A wire network of nine cells at flux 1/3 per square

· · · 1 2 3
4 5 6 2 2 7
8 8 9 2 2 ·
8 · · · · ·

Equal digits mark the unit squares of one cell, and thin wires follow the cells' outlines. With f = 1/3 flux quanta per square, bound the lowest eigenvalue λ of (−i d/ds − a)², where a is the vector potential along a wire and junctions are Kirchhoff. In a superconductor, λ sets the Little–Parks shift of Tc.

Bounds are rounded outwards (lower ones down, upper ones up). Percentages come from the printed bounds.

From the picture's lower left corner, the junctions are at A(4, 4), B(5, 4), C(1, 3), D(2, 3), E(3, 3), F(5, 3), G(6, 3), H(0, 2), I(1, 2), J(2, 2), K(3, 2), L(5, 2), M(2, 1), N(3, 1). A ring of length P whose flux is δ from an integer costs at least (2πδ/P)². Share out each wire's kinetic energy among rings:

cells enclosed | wires | P | flux | level | share | share×level ≥
1 | AE AE′ | 4 | 1/3 | π²/36 | 1/6 | 0.0456
2 | AB AE BF EK FL KN LN | 10 | 5/3 | π²/225 | 5/6 | 0.0365
3 | BF BG FG | 4 | 1/3 | π²/36 | 1/6 | 0.0456
4 | CH CI HI | 4 | 1/3 | π²/36 | 1/6 | 0.0456
5 | CD CI DJ IJ | 4 | 1/3 | π²/36 | 1/6 | 0.0456
6 | DE DJ EK JK | 4 | 1/3 | π²/36 | 1/6 | 0.0456
7 | FG FL GL | 4 | 1/3 | π²/36 | 1/6 | 0.0456
9 | JK JM KN MN | 4 | 1/3 | π²/36 | 1/6 | 0.0456
4, 8 | CH CI HM IJ JM | 10 | 4/3 | π²/225 | 1/3 | 0.0146
5, 8 | CD CI DJ HI HM JM | 10 | 4/3 | π²/225 | 1/3 | 0.0146
4, 5, 8 | CD CH DJ HM JM | 10 | 5/3 | π²/225 | 1/6 | 0.0073
1, 2, 3, 6, 7, 8, 9 | AB AE′ BG DE DJ GL HI HM IJ LN MN | 20 | 13/3 | π²/900 | 1/6 | 0.0018

No wire's shares may exceed 1 in all, and each wire collects share×level from every ring through it. The phase θ is for later.

wire | cells beside it | ℓ | θ = 2πf∫x dy | share used | cost per probability
AB | 2 | 1 | 0 | 1 | 0.0365 + 0.0018 = 0.0383
AE | 1, 2 | 2 | −8π/3 | 1 | 0.0456 + 0.0365 = 0.0821
AE′ | 1 | 2 | −2π | 1/3 | 0.0456 + 0.0018 = 0.0474
BF | 2, 3 | 1 | −10π/3 | 1 | 0.0365 + 0.0456 = 0.0821
BG | 3 | 2 | −4π | 1/3 | 0.0456 + 0.0018 = 0.0474
CD | 5 | 1 | 0 | 2/3 | 0.0456 + 0.0146 + 0.0073 = 0.0675
CH | 4 | 2 | 0 | 2/3 | 0.0456 + 0.0146 + 0.0073 = 0.0675
CI | 4, 5 | 1 | −2π/3 | 1 | 0.0456 + 0.0456 + 0.0146 + 0.0146 = 0.1204
DE | 6 | 1 | 0 | 1/3 | 0.0456 + 0.0018 = 0.0474
DJ | 5, 6 | 1 | −4π/3 | 1 | 0.0456 + 0.0456 + 0.0146 + 0.0073 + 0.0018 = 0.1149
EK | 2, 6 | 1 | −2π | 1 | 0.0365 + 0.0456 = 0.0821
FG | 3, 7 | 1 | 0 | 1/3 | 0.0456 + 0.0456 = 0.0912
FL | 2, 7 | 1 | −10π/3 | 1 | 0.0365 + 0.0456 = 0.0821
GL | 7 | 2 | −4π | 1/3 | 0.0456 + 0.0018 = 0.0474
HI | 4, 8 | 1 | 0 | 2/3 | 0.0456 + 0.0146 + 0.0018 = 0.0620
HM | 8 | 5 | 2π/3 | 1 | 0.0146 + 0.0146 + 0.0073 + 0.0018 = 0.0383
IJ | 5, 8 | 1 | 0 | 2/3 | 0.0456 + 0.0146 + 0.0018 = 0.0620
JK | 6, 9 | 1 | 0 | 1/3 | 0.0456 + 0.0456 = 0.0912
JM | 8, 9 | 1 | −4π/3 | 1 | 0.0456 + 0.0146 + 0.0146 + 0.0073 = 0.0821
KN | 2, 9 | 1 | −2π | 1 | 0.0365 + 0.0456 = 0.0821
LN | 2 | 3 | −10π/3 | 1 | 0.0365 + 0.0018 = 0.0383
MN | 9 | 1 | 0 | 1/3 | 0.0456 + 0.0018 = 0.0474

The cheapest wire bounds the whole, so λ ≥ 0.0383, set by AB, HM and LN. From above, London's trial state has constant modulus. If its phase winds (0, 2, 0, 0, 1, 0, 0, 1, 0) times around the cells, its loop currents 2πj obey Kirchhoff's equations, with lengths as resistances and winding − flux as the source:

4j₁ − 2j₂ = −1/3
−2j₁ + 10j₂ − j₃ − j₆ − j₇ − j₉ = 2 − 5/3
−j₂ + 4j₃ − j₇ = −1/3
4j₄ − j₅ − j₈ = −1/3
−j₄ + 4j₅ − j₆ − j₈ = 1 − 1/3
−j₂ − j₅ + 4j₆ − j₉ = −1/3
−j₂ − j₃ + 4j₇ = −1/3
−j₄ − j₅ + 8j₈ − j₉ = 1 − 1
−j₂ − j₆ − j₈ + 4j₉ = −1/3

Thus j ≈ (−0.09870, −0.03072, −0.12135, −0.05166, 0.13100, −0.08671, −0.12135, −0.00430, −0.11377), and Σj×(right side) ≈ 0.27494. Times 4π², over the total length 33, this gives λ ≤ 0.3290. The windings (0, 2, 0, 0, 0, 1, 0, 1, 0) give the next-lowest value, 0.3292.

Solving on each wire gives an exact count. The levels below k² number Σ⌊kℓ/π⌋ plus the negative pivots of the Hermitian matrix with diagonal Σ cot kℓ and off-diagonals −Σexp(iθ)/sin kℓ.

Here every kℓ is below π, so only the pivots count.

k | pivots, A to N | count
0.4088 | 4.18, 4.04, 5.55, 5.79, 4.78, 5.30, 2.78, 2.31, 3.36, 6.65, 4.81, 2.13, 1.59, 0.0016 | 0
0.4089 | 4.18, 4.04, 5.55, 5.78, 4.78, 5.30, 2.78, 2.31, 3.35, 6.64, 4.80, 2.13, 1.59, −0.0059 | 1

The count gives 0.167117 ≤ λ ≤ 0.167200. The rings reach 23% of that upper bound, and London's exceeds it by 97%.

The three methods at this and other fields:

flux f | rings' bound, best shares | λ | London's bound | windings
1/12 | 0.0324 | 0.0631 to 0.0632 | 0.0666 | (0, 1, 0, 0, 0, 0, 0, 0, 0)
1/6 | 0.0465 | 0.0948 to 0.0949 | 0.104 | (0, 1, 0, 0, 0, 0, 0, 1, 0)
1/4 | 0.0628 | 0.144 to 0.145 | 0.202 | (0, 2, 0, 0, 0, 0, 0, 1, 0)
1/3 | 0.0393 | 0.167117 to 0.167200 | 0.329 | (0, 2, 0, 0, 1, 0, 0, 1, 0)
5/12 | 0.0637 | 0.187 to 0.188 | 0.416 | (0, 2, 0, 0, 1, 0, 1, 1, 1)
1/2 | 0.0904 | 0.201 to 0.202 | 0.455 | (0, 3, 0, 0, 1, 0, 1, 1, 1)